Bounds on ground-state properties from bounds on energies

Example 1: molecular silicon dioxide, in 6-31G

Molecular silicon dioxide (O₂Si, SMILES O=[Si]=O, with its heavy atoms numbered from the left). Its nuclei are fixed at these points, in Å:
O1 0 0 1.491
Si 0 0 0
O3 0 0 −1.491
We keep 16 electrons in 24 localized RHF/6-31G orbitals, and freeze 14 core electrons. Filled in Hartree–Fock: 1 = sp(O1), 2 = σ(O1–Si), 3 = πx(O1–Si), 4 = πy(O1–Si), 5 = σ(Si–O3), 6 = πx(Si–O3), 7 = πy(Si–O3), 8 = sp(O3). Empty: 9 = σ*(O1–Si), 10 = πx*(O1–Si–O3), 11 = πy*(O1–Si–O3), 12 = σ*(Si–O3). Outer (empty, and beyond the valence shells): 13–16 = s, px, py, pz on O1; 17–20 = s, px, py, pz on Si; 21–24 = s, px, py, pz on O3.

H is the Hamiltonian in these orbitals, defined by its integrals rounded to doubles, and E₀ is its lowest singlet energy, in this finite basis and not the continuum. Energies are in millihartree, measured from the Hartree–Fock energy, rounded to −438.45870 hartree. Hartree–Fock means the solution that our iterations reach, which need not be the lowest. Bounds are proved, rounding errors included, and other numbers are only computed. The bounds are rounded outwards, and the windows between them come from the printed numbers. A solve can stop short of its optimum, usually by under 0.1 millihartree, so two solves of the same program can differ slightly.

A lower bound L comes from a semidefinite program that writes H − L as a sum of squares, plus terms that vanish at this electron number and spin. The P, Q and G conditions supply the squares O†O in which O is a sum of terms a_p a_q (P), of terms a†_p a†_q (Q), or of terms a†_p a_q and a constant (G). The T2′ condition supplies (C + u)†(C + u) + (C + v)(C + v)†, whose three-body parts cancel. Here C is a sum of cubic terms a†_p a_q a_r, and u and v are sums of single annihilators. We use the doublet part of T2′, in which C has spin ½ and is a sum of terms E_pq a_r, where E_pq = a†_p↑ a_q↑ + a†_p↓ a_q↓. The dual program minimizes the energy over one- and two-electron density matrices that give the vanishing terms a zero mean and no allowed square a negative one. No real state need have these relaxed density matrices.

An upper bound comes from a trial state, for which we try two or more choices of orbitals and starting point, suggested by a rough solve with T2′, and keep the most promising. Apart from the bound, we compute the state's second-order perturbation correction, from a random sample of its terms if there are too many to sum. After the rough solve, each solve starts near the trial state's density matrices or from an earlier solution, so a relaxed value that hardly affects the lower bound can stay too close to the trial state's.

A selected-CI trial state of about 2 million determinants in natural orbitals gives E₀ ≤ −339.17, and second-order perturbation theory would lower its energy by 1.4. P, Q and G give E₀ ≥ −411.34, so the window between the bounds is 72.17 wide. Adding T2′ gives E₀ ≥ −343.70, a window of 4.53.

To bound the mean of an observable A, let E(λ) be the lowest singlet energy of H + λ(A − m), where m is the trial state's mean, rounded. Every lowest singlet of H has E(λ) ≤ E₀ + λ(⟨A⟩ − m), and E₀ ≤ U = −339.17. So a lower bound L on E(λ) gives ⟨A⟩ ≥ m − (U − L)/λ if λ > 0, and ⟨A⟩ ≤ m + (U − L)/|λ| if λ < 0.

If the window is W at λ = 0 and L falls by χλ²/2, the best |λ| is √(2W/χ), which bounds ⟨A⟩ to within √(2Wχ). We estimate χ as 2σ²/Δ, where σ² is the squared norm of (A − m)ψ and Δ is its mean excitation energy, both within the determinants of the trial state ψ. Each solve also gives the relaxed mean of A, and so that of H itself, which is L − λ(relaxed mean of A − m). At the best λ this equals U. So we raise |λ| if it lies below U, and lower |λ| if it lies above. For each sign we stop when it is near U, when the relaxed mean of A is nearly at the end of its range, or after four tries.

Observable 1 is the kinetic energy of the electrons that aren't frozen, in hartree. Its mean is 37.857 in Hartree–Fock and m = 38.327 in the trial state. The relaxed density matrices give 38.427 with P, Q and G, and 38.345 with T2′. Here σ² = 55 and Δ = 2100, so χ ≈ 0.052.

With P, Q and G, W ≈ 72, so we start at |λ| = 53 and expect ±2.7.
λ | relaxed mean of A | E(λ) ≥ | ⟨A⟩ | relaxed mean of H − U
53 | 35.407 | −487.31 | ≥ m − 148.14/53 ≥ 35.531 | 7
−53 | 41.734 | −502.97 | ≤ m + 163.80/53 ≤ 41.418 | 17
So 35.531 ≤ ⟨A⟩ ≤ 41.418.

With T2′, W ≈ 4.5, so we start at |λ| = 13 and expect ±0.68.
λ | relaxed mean of A | E(λ) ≥ | ⟨A⟩ | relaxed mean of H − U
13 | 37.576 | −348.49 | ≥ m − 9.32/13 ≥ 37.610 | 0.4
−13 | 39.131 | −349.03 | ≤ m + 9.86/13 ≤ 39.086 | 0.6
So 37.610 ≤ ⟨A⟩ ≤ 39.086.

Observable 2 is the ionic weight, the sum of n↑n↓ over the orbitals (σ(Si–O3) ± σ*(Si–O3))/√2, which lie mostly at the bond's two ends. Its mean is 0.500 in Hartree–Fock and m = 0.457 in the trial state. The relaxed density matrices give 0.458 with P, Q and G, and 0.457 with T2′. Here σ² = 0.17 and Δ = 2300, so χ ≈ 1.5×10⁻⁴.

With P, Q and G, W ≈ 72, so we start at |λ| = 980 and expect ±0.15.
λ | relaxed mean of A | E(λ) ≥ | ⟨A⟩ | relaxed mean of H − U
980 | 0.191 | −566.04 | ≥ m − 226.87/980 ≥ 0.225 | 34
790 | 0.225 | −518.66 | ≥ m − 179.49/790 ≥ 0.229 | 4
−980 | 1.817 | −1192.11 | ≤ m + 852.94/980 ≤ 1.328 | 480
−320 | 0.817 | −459.04 | ≤ m + 119.87/320 ≤ 0.832 | −5
So 0.229 ≤ ⟨A⟩ ≤ 0.832.

With T2′, W ≈ 4.5, so we start at |λ| = 240 and expect ±0.037.
λ | relaxed mean of A | E(λ) ≥ | ⟨A⟩ | relaxed mean of H − U
240 | 0.385 | −352.61 | ≥ m − 13.44/240 ≥ 0.401 | 3.8
170 | 0.405 | −348.26 | ≥ m − 9.09/170 ≥ 0.403 | −0.2
−240 | 0.551 | −354.35 | ≤ m + 15.18/240 ≤ 0.521 | 7.4
−140 | 0.508 | −347.19 | ≤ m + 8.02/140 ≤ 0.515 | −0.9
So 0.403 ≤ ⟨A⟩ ≤ 0.515.

Observable 3 is the number of electrons in the outer orbitals. Its mean is 0.000 in Hartree–Fock and m = 0.095 in the trial state. The relaxed density matrices give 0.133 with P, Q and G, and 0.100 with T2′. Here σ² = 0.15 and Δ = 3200, so χ ≈ 9.4×10⁻⁵.

With P, Q and G, W ≈ 72, so we start at |λ| = 1200 and expect ±0.12.
λ | relaxed mean of A | E(λ) ≥ | ⟨A⟩ | relaxed mean of H − U
1200 | 0.045 | −434.22 | ≥ m − 95.05/1200 ≥ 0.015 | −35
1700 | 0.034 | −462.15 | ≥ m − 122.98/1700 ≥ 0.022 | −19
2000 | 0.029 | −481.21 | ≥ m − 142.04/2000 ≥ 0.023 | −10
−1200 | 8.291 | −4298.47 | ≤ m + 3959.30/1200 ≤ 3.395 | 5876
−120 | 0.162 | −417.54 | ≤ m + 78.37/120 ≤ 0.749 | −70
−340 | 0.391 | −447.14 | ≤ m + 107.97/340 ≤ 0.413 | −7
So 0.023 ≤ ⟨A⟩ ≤ 0.413.

With T2′, W ≈ 4.5, so we start at |λ| = 310 and expect ±0.029.
λ | relaxed mean of A | E(λ) ≥ | ⟨A⟩ | relaxed mean of H − U
310 | 0.072 | −346.93 | ≥ m − 7.76/310 ≥ 0.069 | −0.6
−310 | 0.165 | −353.16 | ≤ m + 13.99/310 ≤ 0.141 | 7.7
−180 | 0.127 | −346.83 | ≤ m + 7.66/180 ≤ 0.138 | −1.9
−220 | 0.137 | −348.31 | ≤ m + 9.14/220 ≤ 0.137 | 0.1
So 0.069 ≤ ⟨A⟩ ≤ 0.137.

Observable 4 is the bond order, half the occupation of σ(Si–O3) minus half that of σ*(Si–O3). Its mean is 1.000 in Hartree–Fock and m = 0.957 in the trial state. The relaxed density matrices give 0.938 with P, Q and G, and 0.954 with T2′. Here σ² = 0.030 and Δ = 2000, so χ ≈ 3.0×10⁻⁵.

With P, Q and G, W ≈ 72, so we start at |λ| = 2200 and expect ±0.066.
λ | relaxed mean of A | E(λ) ≥ | ⟨A⟩ | relaxed mean of H − U
2200 | −0.825 | −3013.55 | ≥ m − 2674.38/2200 ≥ −0.259 | 1246
440 | 0.622 | −455.79 | ≥ m − 116.62/440 ≥ 0.691 | 31
360 | 0.782 | −436.28 | ≥ m − 97.11/360 ≥ 0.687 | −34
410 | 0.698 | −446.96 | ≥ m − 107.79/410 ≥ 0.694 | −2
−2200 | 0.989 | −453.43 | ≤ m + 114.26/2200 ≤ 1.009 | −44
−3700 | 0.994 | −505.53 | ≤ m + 166.36/3700 ≤ 1.002 | −29
−5000 | 0.995 | −554.42 | ≤ m + 215.25/5000 ≤ 1.001 | −25
−6200 | 0.997 | −601.23 | ≤ m + 262.06/6200 ≤ 1.000 | −14
So 0.694 ≤ ⟨A⟩ ≤ 1.000. The upper end is no news, as A ≤ 1 in any state.

With T2′, W ≈ 4.5, so we start at |λ| = 550 and expect ±0.016.
λ | relaxed mean of A | E(λ) ≥ | ⟨A⟩ | relaxed mean of H − U
550 | 0.2625 | −406.69 | ≥ m − 67.52/550 ≥ 0.834 | 314.5
55 | 0.949 | −344.00 | ≥ m − 4.83/55 ≥ 0.869 | −4.4
160 | 0.937 | −345.39 | ≥ m − 6.22/160 ≥ 0.918 | −3.0
210 | 0.929 | −346.57 | ≥ m − 7.40/210 ≥ 0.921 | −1.5
−550 | 0.9757 | −349.17 | ≤ m + 10.00/550 ≤ 0.976 | 0.3
So 0.921 ≤ ⟨A⟩ ≤ 0.976.

Observable 5 is the product S·S′ of the spins in the orbitals (σ(Si–O3) ± σ*(Si–O3))/√2, which lie mostly at the bond's two ends. Its mean is −0.375 in Hartree–Fock and m = −0.396 in the trial state. The relaxed density matrices give −0.396 with P, Q and G, and −0.395 with T2′. Here σ² = 0.098 and Δ = 2300, so χ ≈ 8.5×10⁻⁵.

With P, Q and G, W ≈ 72, so we start at |λ| = 1300 and expect ±0.11.
λ | relaxed mean of A | E(λ) ≥ | ⟨A⟩ | relaxed mean of H − U
1300 | −0.578 | −557.46 | ≥ m − 218.29/1300 ≥ −0.564 | 18
1100 | −0.561 | −522.72 | ≥ m − 183.55/1100 ≥ −0.563 | −2
−1300 | 0.060 | −746.05 | ≤ m + 406.88/1300 ≤ −0.083 | 186
−640 | −0.119 | −488.83 | ≤ m + 149.66/640 ≤ −0.162 | 28
−530 | −0.196 | −462.80 | ≤ m + 123.63/530 ≤ −0.162 | −18
−580 | −0.164 | −473.54 | ≤ m + 134.37/580 ≤ −0.164 | 0
So −0.563 ≤ ⟨A⟩ ≤ −0.164.

With T2′, W ≈ 4.5, so we start at |λ| = 330 and expect ±0.028.
λ | relaxed mean of A | E(λ) ≥ | ⟨A⟩ | relaxed mean of H − U
330 | −0.447 | −352.28 | ≥ m − 13.11/330 ≥ −0.436 | 3.7
230 | −0.432 | −347.89 | ≥ m − 8.72/230 ≥ −0.434 | −0.4
−330 | −0.333 | −354.14 | ≤ m + 14.97/330 ≤ −0.350 | 5.8
−210 | −0.356 | −347.97 | ≤ m + 8.80/210 ≤ −0.354 | −0.4
So −0.434 ≤ ⟨A⟩ ≤ −0.354.

Example 2: thionyl imide with its N–S bond stretched to 2.05 Å, in 6-31G

The definitions and methods carry over from above, with every symbol now referring to this example.

Thionyl imide (HNOS, SMILES N=S=O), with its N–S bond stretched from 1.52 to 2.05 Å. Its nuclei are fixed at these points, in Å:
N 0.686 −1.531 0
S −0.483 0.153 0
O 0.343 1.333 0
H 0.184 −2.405 0
We keep 18 electrons in 26 localized RHF/6-31G orbitals, and freeze 14 core electrons. Filled in Hartree–Fock: 1 = sp(N), 2 = σ(N–S), 3 = πz(N–S), 4 = σ(N–H), 5 = s(S), 6 = σ(S–O), 7 = s(O), 8 = p(O), 9 = pz(O). Empty: 10 = σ*(N–S), 11 = πz*(N–S–O), 12 = σ*(N–H), 13 = σ*(S–O). Outer (empty, and beyond the valence shells): 14–17 = s, px, py, pz on N; 18–21 = s, px, py, pz on S; 22–25 = s, px, py, pz on O; 26 = s on H.

Energies are in millihartree, measured from the Hartree–Fock energy, rounded to −527.00667 hartree.

A selected-CI trial state of about 1 million determinants in localized orbitals gives E₀ ≤ −421.42, and second-order perturbation theory would lower its energy by 6.4. P, Q and G give E₀ ≥ −529.94, so the window between the bounds is 108.52 wide. Adding T2′ gives E₀ ≥ −434.76, a window of 13.34.

Every lowest singlet of H has E(λ) ≤ E₀ + λ(⟨A⟩ − m), and E₀ ≤ U = −421.42.

Observable 1 is the number of electrons in the outer orbitals. Its mean is 0.000 in Hartree–Fock and m = 0.096 in the trial state. The relaxed density matrices give 0.167 with P, Q and G, and 0.112 with T2′. Here σ² = 0.15 and Δ = 2800, so χ ≈ 1.1×10⁻⁴.

With P, Q and G, W ≈ 110, so we start at |λ| = 1400 and expect ±0.16.
λ | relaxed mean of A | E(λ) ≥ | ⟨A⟩ | relaxed mean of H − U
1400 | 0.042 | −551.08 | ≥ m − 129.66/1400 ≥ 0.003 | −54
2100 | 0.028 | −594.45 | ≥ m − 173.03/2100 ≥ 0.013 | −30
2500 | 0.023 | −622.72 | ≥ m − 201.30/2500 ≥ 0.015 | −19
−1400 | 11.463 | −6769.56 | ≤ m + 6348.14/1400 ≤ 4.631 | 9566
−140 | 0.219 | −543.24 | ≤ m + 121.82/140 ≤ 0.967 | −105
−370 | 0.506 | −593.83 | ≤ m + 172.41/370 ≤ 0.562 | −21
−480 | 1.407 | −681.66 | ≤ m + 260.24/480 ≤ 0.639 | 369
So 0.015 ≤ ⟨A⟩ ≤ 0.562.

With T2′, W ≈ 13, so we start at |λ| = 490 and expect ±0.053.
λ | relaxed mean of A | E(λ) ≥ | ⟨A⟩ | relaxed mean of H − U
490 | 0.063 | −440.93 | ≥ m − 19.51/490 ≥ 0.056 | −3
560 | 0.059 | −443.40 | ≥ m − 21.98/560 ≥ 0.056 | −1
−490 | 1.190 | −518.59 | ≤ m + 97.17/490 ≤ 0.295 | 439
−70 | 0.126 | −436.35 | ≤ m + 14.93/70 ≤ 0.310 | −13
−180 | 0.154 | −441.09 | ≤ m + 19.67/180 ≤ 0.206 | −9
−230 | 0.172 | −444.43 | ≤ m + 23.01/230 ≤ 0.197 | −6
So 0.056 ≤ ⟨A⟩ ≤ 0.197.

Observable 2 is the number of electrons in the orbitals that Hartree–Fock leaves empty. Its mean is 0.000 in Hartree–Fock and m = 0.726 in the trial state. The relaxed density matrices give 0.948 with P, Q and G, and 0.803 with T2′. Here σ² = 1.2 and Δ = 1200, so χ ≈ 0.0020.

With P, Q and G, W ≈ 110, so we start at |λ| = 330 and expect ±0.66.
λ | relaxed mean of A | E(λ) ≥ | ⟨A⟩ | relaxed mean of H − U
330 | 0.298 | −602.26 | ≥ m − 180.84/330 ≥ 0.178 | −40
430 | 0.245 | −647.83 | ≥ m − 226.41/430 ≥ 0.199 | −20
−330 | 4.506 | −1214.38 | ≤ m + 792.96/330 ≤ 3.129 | 454
−130 | 2.459 | −649.82 | ≤ m + 228.40/130 ≤ 2.483 | −3
So 0.199 ≤ ⟨A⟩ ≤ 2.483.

With T2′, W ≈ 13, so we start at |λ| = 110 and expect ±0.23.
λ | relaxed mean of A | E(λ) ≥ | ⟨A⟩ | relaxed mean of H − U
110 | 0.449 | −449.60 | ≥ m − 28.18/110 ≥ 0.469 | 2
−110 | 2.075 | −502.90 | ≤ m + 81.48/110 ≤ 1.467 | 67
−40 | 1.106 | −443.49 | ≤ m + 22.07/40 ≤ 1.278 | −7
−53 | 1.252 | −449.38 | ≤ m + 27.96/53 ≤ 1.254 | 0
So 0.469 ≤ ⟨A⟩ ≤ 1.254.

Observable 3 is the occupation of σ*(N–S). Its mean is 0.000 in Hartree–Fock and m = 0.156 in the trial state. The relaxed density matrices give 0.205 with P, Q and G, and 0.181 with T2′. Here σ² = 0.21 and Δ = 910, so χ ≈ 4.6×10⁻⁴.

With P, Q and G, W ≈ 110, so we start at |λ| = 690 and expect ±0.32.
λ | relaxed mean of A | E(λ) ≥ | ⟨A⟩ | relaxed mean of H − U
690 | 0.040 | −581.85 | ≥ m − 160.43/690 ≥ −0.077 | −80
1500 | 0.020 | −685.46 | ≥ m − 264.04/1500 ≥ −0.021 | −60
2400 | 0.012 | −811.73 | ≥ m − 390.31/2400 ≥ −0.007 | −45
3300 | 0.008 | −943.06 | ≥ m − 521.64/3300 ≥ −0.003 | −33
−690 | 1.951 | −1420.86 | ≤ m + 999.44/690 ≤ 1.605 | 239
−370 | 1.868 | −855.21 | ≤ m + 433.79/370 ≤ 1.329 | 200
−210 | 1.253 | −610.27 | ≤ m + 188.85/210 ≤ 1.056 | 42
−180 | 0.948 | −582.12 | ≤ m + 160.70/180 ≤ 1.049 | −18
So −0.003 ≤ ⟨A⟩ ≤ 1.049. The lower end is no news, as A ≥ 0 in any state.

With T2′, W ≈ 13, so we start at |λ| = 240 and expect ±0.11.
λ | relaxed mean of A | E(λ) ≥ | ⟨A⟩ | relaxed mean of H − U
240 | 0.076 | −444.69 | ≥ m − 23.27/240 ≥ 0.059 | −4
290 | 0.068 | −448.91 | ≥ m − 27.49/290 ≥ 0.061 | −2
−240 | 1.534 | −542.91 | ≤ m + 121.49/240 ≤ 0.663 | 209
−50 | 0.246 | −437.47 | ≤ m + 16.05/50 ≤ 0.477 | −12
−95 | 0.355 | −443.70 | ≤ m + 22.28/95 ≤ 0.391 | −3
−110 | 0.404 | −447.06 | ≤ m + 25.64/110 ≤ 0.390 | 2
So 0.061 ≤ ⟨A⟩ ≤ 0.390.

Observable 4 is the bond order, half the occupation of σ(N–H) minus half that of σ*(N–H). Its mean is 1.000 in Hartree–Fock and m = 0.973 in the trial state. The relaxed density matrices give 0.958 with P, Q and G, and 0.969 with T2′. Here σ² = 0.039 and Δ = 2100, so χ ≈ 3.7×10⁻⁵.

With P, Q and G, W ≈ 110, so we start at |λ| = 2400 and expect ±0.090.
λ | relaxed mean of A | E(λ) ≥ | ⟨A⟩ | relaxed mean of H − U
2400 | −0.907 | −3510.93 | ≥ m − 3089.51/2400 ≥ −0.315 | 1422
560 | 0.674 | −575.12 | ≥ m − 153.70/560 ≥ 0.698 | 14
−2400 | 0.993 | −557.67 | ≤ m + 136.25/2400 ≤ 1.030 | −88
−5900 | 0.998 | −638.67 | ≤ m + 217.25/5900 ≤ 1.010 | −70
−11000 | 0.999 | −768.87 | ≤ m + 347.45/11000 ≤ 1.005 | −61
So 0.698 ≤ ⟨A⟩ ≤ 1.005. The upper end is no news, as A ≤ 1 in any state.

With T2′, W ≈ 13, so we start at |λ| = 840 and expect ±0.031.
λ | relaxed mean of A | E(λ) ≥ | ⟨A⟩ | relaxed mean of H − U
840 | −0.309 | −683.82 | ≥ m − 262.40/840 ≥ 0.660 | 814
86 | 0.963 | −435.35 | ≥ m − 13.93/86 ≥ 0.811 | −13
260 | 0.943 | −438.57 | ≥ m − 17.15/260 ≥ 0.907 | −9
340 | 0.925 | −441.64 | ≥ m − 20.22/340 ≥ 0.913 | −4
−840 | 0.988 | −441.60 | ≤ m + 20.18/840 ≤ 0.998 | −8
−1300 | 0.991 | −449.36 | ≤ m + 27.94/1300 ≤ 0.995 | −5
−1600 | 0.9928 | −455.10 | ≤ m + 33.68/1600 ≤ 0.995 | −2
So 0.913 ≤ ⟨A⟩ ≤ 0.995.

Observable 5 is the probability n↑n↓ that σ(N–S) holds two electrons. Its mean is 1.000 in Hartree–Fock and m = 0.922 in the trial state. The relaxed density matrices give 0.897 with P, Q and G, and 0.909 with T2′. Here σ² = 0.072 and Δ = 1100, so χ ≈ 1.3×10⁻⁴.

With P, Q and G, W ≈ 110, so we start at |λ| = 1300 and expect ±0.17.
λ | relaxed mean of A | E(λ) ≥ | ⟨A⟩ | relaxed mean of H − U
1300 | 0.016 | −1507.11 | ≥ m − 1085.69/1300 ≥ 0.086 | 92
930 | 0.028 | −1173.84 | ≥ m − 752.42/930 ≥ 0.112 | 79
690 | 0.047 | −961.37 | ≥ m − 539.95/690 ≥ 0.139 | 64
540 | 0.071 | −831.73 | ≥ m − 410.31/540 ≥ 0.162 | 49
−1300 | 0.985 | −587.44 | ≤ m + 166.02/1300 ≤ 1.050 | −84
−3000 | 0.993 | −702.86 | ≤ m + 281.44/3000 ≤ 1.016 | −68
−5200 | 0.996 | −863.48 | ≤ m + 442.06/5200 ≤ 1.008 | −57
−7800 | 0.998 | −1058.92 | ≤ m + 637.50/7800 ≤ 1.004 | −45
So 0.162 ≤ ⟨A⟩ ≤ 1.004. The upper end is no news, as A ≤ 1 in any state.

With T2′, W ≈ 13, so we start at |λ| = 450 and expect ±0.058.
λ | relaxed mean of A | E(λ) ≥ | ⟨A⟩ | relaxed mean of H − U
450 | 0.108 | −631.99 | ≥ m − 210.57/450 ≥ 0.454 | 156
110 | 0.848 | −438.88 | ≥ m − 17.46/110 ≥ 0.763 | −9
170 | 0.659 | −447.12 | ≥ m − 25.70/170 ≥ 0.770 | 19
140 | 0.803 | −441.70 | ≥ m − 20.28/140 ≥ 0.777 | −4
−450 | 0.966 | −445.50 | ≤ m + 24.08/450 ≤ 0.976 | −4
−550 | 0.970 | −450.11 | ≤ m + 28.69/550 ≤ 0.975 | −2
So 0.777 ≤ ⟨A⟩ ≤ 0.975.

Observable 6 is the net charge of O, from intrinsic atomic orbitals (built on a minimal ANO-RCC basis), with any outer orbital counted on its own atom. Its mean is −0.701 in Hartree–Fock and m = −0.532 in the trial state. The relaxed density matrices give −0.489 with P, Q and G, and −0.519 with T2′. Here σ² = 0.64 and Δ = 1000, so χ ≈ 0.0013.

With P, Q and G, W ≈ 110, so we start at |λ| = 410 and expect ±0.53.
λ | relaxed mean of A | E(λ) ≥ | ⟨A⟩ | relaxed mean of H − U
410 | −1.219 | −673.57 | ≥ m − 252.15/410 ≥ −1.147 | 30
360 | −1.151 | −640.92 | ≥ m − 219.50/360 ≥ −1.142 | 3
−410 | 0.350 | −721.17 | ≤ m + 299.75/410 ≤ 0.200 | 62
−320 | 0.172 | −649.92 | ≤ m + 228.50/320 ≤ 0.183 | −3
So −1.142 ≤ ⟨A⟩ ≤ 0.183.

With T2′, W ≈ 13, so we start at |λ| = 140 and expect ±0.18.
λ | relaxed mean of A | E(λ) ≥ | ⟨A⟩ | relaxed mean of H − U
140 | −0.807 | −453.33 | ≥ m − 31.91/140 ≥ −0.760 | 7
110 | −0.748 | −445.96 | ≥ m − 24.54/110 ≥ −0.756 | −1
−140 | −0.224 | −457.26 | ≤ m + 35.84/140 ≤ −0.276 | 7
−110 | −0.286 | −448.97 | ≤ m + 27.55/110 ≤ −0.281 | 0
So −0.756 ≤ ⟨A⟩ ≤ −0.281.